The third gap of the optical superlattice 1.5 cos 6x + 0.8 cos 8x

An atom on the infinite line has H = −d²/dx² + V with V = 1.5 cos 6x + 0.8 cos 8x, of period π, in recoil units. Bound the gap between bands 3 and 4.

Bounds are rounded outwards (lower ones down, upper ones up). Percentages, and bounds on the gap for this V, come from the printed numbers.

V is even, so by Floquet theory gap n lies between the levels aₙ and bₙ that grow out of cos nx and sin nx. Here they are a₃ and b₃, of antiperiod π. Subdividing the period proves V ≥ v = −2.08, against −2.3 from the amplitudes alone.

a₃ is the second level among cos x, cos 3x, cos 5x, …, where
V cos x = 0.75 cos 5x + 1.15 cos 7x + 0.4 cos 9x
V cos 3x = 0.75 cos 3x + 0.4 cos 5x + 0.75 cos 9x + 0.4 cos 11x
V cos 5x = 0.75 cos x + 0.4 cos 3x + 0.75 cos 11x + 0.4 cos 13x
Twice the mean of f(H − E)g, for f and g up to cos 5x, is the matrix

  [1 − E, 0, 0.75]
  [0, 9.75 − E, 0.4]
  [0.75, 0.4, 25 − E]

At E = 9.74 its pivots in Gaussian elimination (exact in sign) are −8.74, 0.0100 and −0.676. As two are negative, min–max gives a₃ < 9.74. On the omitted waves H − E ≥ q² + v − E, where q ≥ 7 is the wave number. So the Schur complement is at least the matrix minus Σ uuᵀ/(q² + v − E), with u each wave's column of couplings. For the lower bound take E = 9.73:

omitted | u | denominator
cos 7x | (1.15, 0, 0) | 49 − 2.08 − 9.73 = 37.19
cos 9x | (0.4, 0.75, 0) | 81 − 2.08 − 9.73 = 69.19
cos 11x | (0, 0.4, 0.75) | 121 − 2.08 − 9.73 = 109.19
cos 13x | (0, 0, 0.4) | 169 − 2.08 − 9.73 = 157.19

The entries that change are
(1, 1): −8.73 − 1.3225/37.19 − 0.16/69.19 ≈ −8.767873
(1, 2): 0 − 0.3/69.19 ≈ −0.004336
(2, 2): 0.02 − 0.5625/69.19 − 0.16/109.19 ≈ 0.010405
(2, 3): 0.4 − 0.3/109.19 ≈ 0.397252
(3, 3): 15.27 − 0.5625/109.19 − 0.16/157.19 ≈ 15.263831

The pivots become −8.77, 0.0104 and 0.193. As only one is negative, a₃ ≥ 9.73.

b₃ is the second level among sin x, sin 3x, sin 5x, …, where
V sin x = −0.75 sin 5x + 0.35 sin 7x + 0.4 sin 9x
V sin 3x = −0.75 sin 3x − 0.4 sin 5x + 0.75 sin 9x + 0.4 sin 11x
V sin 5x = −0.75 sin x − 0.4 sin 3x + 0.75 sin 11x + 0.4 sin 13x
Up to sin 5x the matrix is

  [1 − E, 0, −0.75]
  [0, 8.25 − E, −0.4]
  [−0.75, −0.4, 25 − E]

At E = 8.241 its pivots are −7.24, 0.00900 and −0.941. As two are negative, b₃ < 8.241. For the lower bound take E = 8.23:

omitted | u | denominator
sin 7x | (0.35, 0, 0) | 49 − 2.08 − 8.23 = 38.69
sin 9x | (0.4, 0.75, 0) | 81 − 2.08 − 8.23 = 70.69
sin 11x | (0, 0.4, 0.75) | 121 − 2.08 − 8.23 = 110.69
sin 13x | (0, 0, 0.4) | 169 − 2.08 − 8.23 = 158.69

The entries that change are
(1, 1): −7.23 − 0.1225/38.69 − 0.16/70.69 ≈ −7.2354
(1, 2): 0 − 0.3/70.69 ≈ −0.0042
(2, 2): 0.02 − 0.5625/70.69 − 0.16/110.69 ≈ 0.0106
(2, 3): −0.4 − 0.3/110.69 ≈ −0.4027
(3, 3): 16.77 − 0.5625/110.69 − 0.16/158.69 ≈ 16.7639

The pivots become −7.24, 0.0106 and 1.58. As only one is negative, b₃ ≥ 8.23.

So 1.489 ≤ a₃ − b₃ ≤ 1.51. With other numbers of waves in each sector:

waves | b₃ | a₃ | uncertainty/gap | time
2 | [8.229, 8.251] | [9.728, 9.751] | 3.0% | 2 ms
3 | [8.2309, 8.2405] | [9.7301, 9.7396] | 1.3% | 2 ms
4 | [8.2309, 8.2405] | [9.7301, 9.7396] | 1.3% | 2 ms
5 | [8.2312, 8.2328] | [9.7303, 9.7317] | 0.20% | 2 ms
6 | [8.2312458, 8.2312469] | [9.7303913, 9.7303925] | 0.00015% | 2 ms

The gap therefore lies in [1.4991444, 1.4991467].

Perturbatively, a₃ − b₃ is about twice the amplitude for scattering from wave number −3 to 3. Keeping only forward steps:
−3 → 3: 0.75
Twice that is about 1.50, which is 1.00 times the true value.

Changing one amplitude:

amplitude of cos 8x | a₃ − b₃
−0.8 | [1.49, 1.50]
0 | [1.49, 1.50]
0.4 | [1.49, 1.50]
0.8 | [1.49, 1.50]
1.6 | [1.49, 1.50]
2.4 | [1.49, 1.50]